Two qubits with YY coupling, and two modes with transverse coupling

With Pauli matrices X, Y, Z and untruncated oscillators a and b, in units of a's quantum,
H = 0.5Y₁Y₂ + a†a + 2b†b + 0.5(X₁ − X₂)(a + a†) + 0.3X₂(b + b†).
Bound the ground energy E from below, by sums of squares and by constraints on the ground state's moments.

Bounds are rounded outwards (lower ones down, upper ones up). Gaps and percentages come from the printed numbers, unless stated otherwise.

H is real and commutes with X₁X₂ and Y₁Y₂(−1)^(a†a + b†b). A Ritz state with up to 12 quanta gives E ≤ −1.187333, which is S ≈ 0.687 below the uncoupled level at −0.500. Dropping the squares A†A with A = 0.5(X₁ − X₂) + a and 2A†A with A = 0.15X₂ + b leaves −0.545 + 0.5(X₁X₂ + Y₁Y₂), so E ≥ −1.5450, a gap of 0.52 S.

Any other squares A†A may be dropped too, if what remains acts on the qubits alone. Letting A combine a, a†, b, b† and qubit operators of the same symmetry gives −1.2841, closing 73% of that gap. Further terms in A, the best pair first, with the runners-up in brackets:
Y₁Y₂a and Y₁Y₂a†: −1.2169, 92% closed (in their place, the pair with Z₁Z₂a would reach about −1.2169 and that with Y₁Y₂b −1.2793).

Pruned and rounded, such a certificate is H = R + Σ Qᵢⱼvᵢ†vⱼ, with Q positive semidefinite and given by its lower triangle:
v = (X₂, iY₁Z₂, iZ₁Y₂, a, a†, b, Y₁Y₂a, Y₁Y₂a†),
Q = [0.283; 0.186, 0.265; −0.096, −0.139, 0.33; −0.075, 0.002, −0.002, 0.075; −0.069, −0.064, −0.002, 0.005, 0.033; 0.3, 0, 0, 0, 0, 2; 0.135, 0.292, −0.502, 0.033, 0.005, 0, 0.859; 0.069, 0.064, 0.002, −0.005, −0.033, 0, −0.005, 0.033].
Expanding reproduces H's terms with oscillators, here up to adjoints:
X₁a: 0.502 − 0.002 = 0.5
X₂a: −0.075 − 0.069 − 0.292 − 0.064 = −0.5
X₂b: 0.3
a†a: 0.075 + 0.033 + 0.859 + 0.033 = 1
b†b: 2
iY₁Z₂a: 0.135 − 0.069 − 0.002 − 0.064 = 0
iZ₁Y₂a: 0.002 − 0.002 = 0
a²: 0.005 − 0.005 = 0
Y₁Y₂a²: −0.005 + 0.005 = 0
Y₁Y₂a†a: 2·0.033 − 2·0.033 = 0
What remains is R = −0.944 + 0.278X₁X₂ + 0.194Y₁Y₂ − 0.192Z₁Z₂, whose lowest eigenvalue gives E ≥ −1.224. This short version closes 90% of the first gap.

Allowing every A that is linear in the oscillators is the same as minimizing ⟨H⟩ over moments of degree 2 with all ⟨A†A⟩ ≥ 0, and gives −1.2162. An eigenstate also has ⟨[H, O]⟩ = 0, which that optimum violates. Of the most violated cases, these four gain most, with shares from unrounded bounds:
[H, X₁a] = −0.5 + 0.5X₁X₂ − X₁a − iZ₁Y₂a has the mean 0.082. Imposed alone, it closes 21% of what is left.
[H, X₂a] = 0.5 − 0.5X₁X₂ − X₂a − iY₁Z₂a has the mean −0.082. Imposed alone, it closes 21% of what is left.
[H, iZ₁Y₂a] = 0.5(Y₁Y₂ + Z₁Z₂) − X₁a − iZ₁Y₂a + Y₁Y₂a² + Y₁Y₂a†a + Z₁Z₂a² + Z₁Z₂a†a − 0.6(Z₁Z₂ab + Z₁Z₂b†a) has the mean −0.082. Imposed alone, it closes under 1% of what is left.
[H, iY₁Z₂a] = −0.5(Y₁Y₂ + Z₁Z₂) − X₂a − iY₁Z₂a − Y₁Y₂a² − Y₁Y₂a†a − Z₁Z₂a² − Z₁Z₂a†a + 0.6(Y₁Y₂ab + Y₁Y₂b†a) has the mean 0.082. Imposed alone, it closes under 1% of what is left.
A ground state has ⟨O†[H, O]⟩ ≥ 0 as well, since O cannot lower its energy. The cases that limit the fourth moments are
O = a²: ⟨X₁a†²a − X₂a†²a + 2a†²a²⟩ ≤ 0.
O = ab: ⟨0.3X₂a†b†a + 0.5(X₁a†b†b − X₂a†b†b) + 3a†b†ab⟩ ≤ 0.
O = b²: ⟨0.6X₂b†²b + 4b†²b²⟩ ≤ 0.

In the table O runs over the products whose commutator fits the degree, and ⟨Oᵢ†[H, Oⱼ]⟩ is a positive matrix.
constraints | moments | lower bound | gap/S | time
degree 2: squares | 35 | −1.2162 | 0.042 | 10 ms
and [H, O] | 35 | −1.2028 | 0.023 | 20 ms
and O†[H, O] | 35 | −1.2028 | 0.023 | 40 ms
degree 4: squares alone | 151 | −1.2162 | 0.042 | 0.1 s
and O†[H, O] for O = a², ab, b² | 151 | −1.1898 | 0.0036 | 80 ms
and [H, O] | 151 | −1.1884 | 0.0016 | 90 ms
and O†[H, O] | 151 | −1.187368* | 5.1e-5 | 0.3 s
*Proved, but the solver was too inaccurate to tell whether these constraints give more.
Squares of degree 4 alone gain nothing, as their quartic terms cannot cancel. The solver's residuals are bounded with the ground state's ‖aᵏψ‖ ≤ 1 and ‖bᵏψ‖ ≤ 0.15ᵏ, which follow from taking those powers for O. Maximizing ⟨H⟩ under the last row's constraints gives E ≤ −1.187270 with no trial state.

With ⟨H⟩ held below the Ritz bound, the sixth row encloses these moments of the equal mixture of ground states:
moment | first row's optimum (uncertified) | proved
⟨Y₁Y₂⟩ | −0.451 | [−0.442, −0.434]
⟨X₁a⟩ | −0.855 | [−0.810, −0.804]
⟨X₂a⟩ | 0.855 | [0.804, 0.810]
⟨X₂b⟩ | −0.136 | [−0.1317, −0.1312]
⟨a²⟩ | 0.855 | [0.804, 0.810]
⟨a†a⟩ | 0.764 | [0.685, 0.694]
⟨b†b⟩ | 0.019 | [0.0178, 0.0182]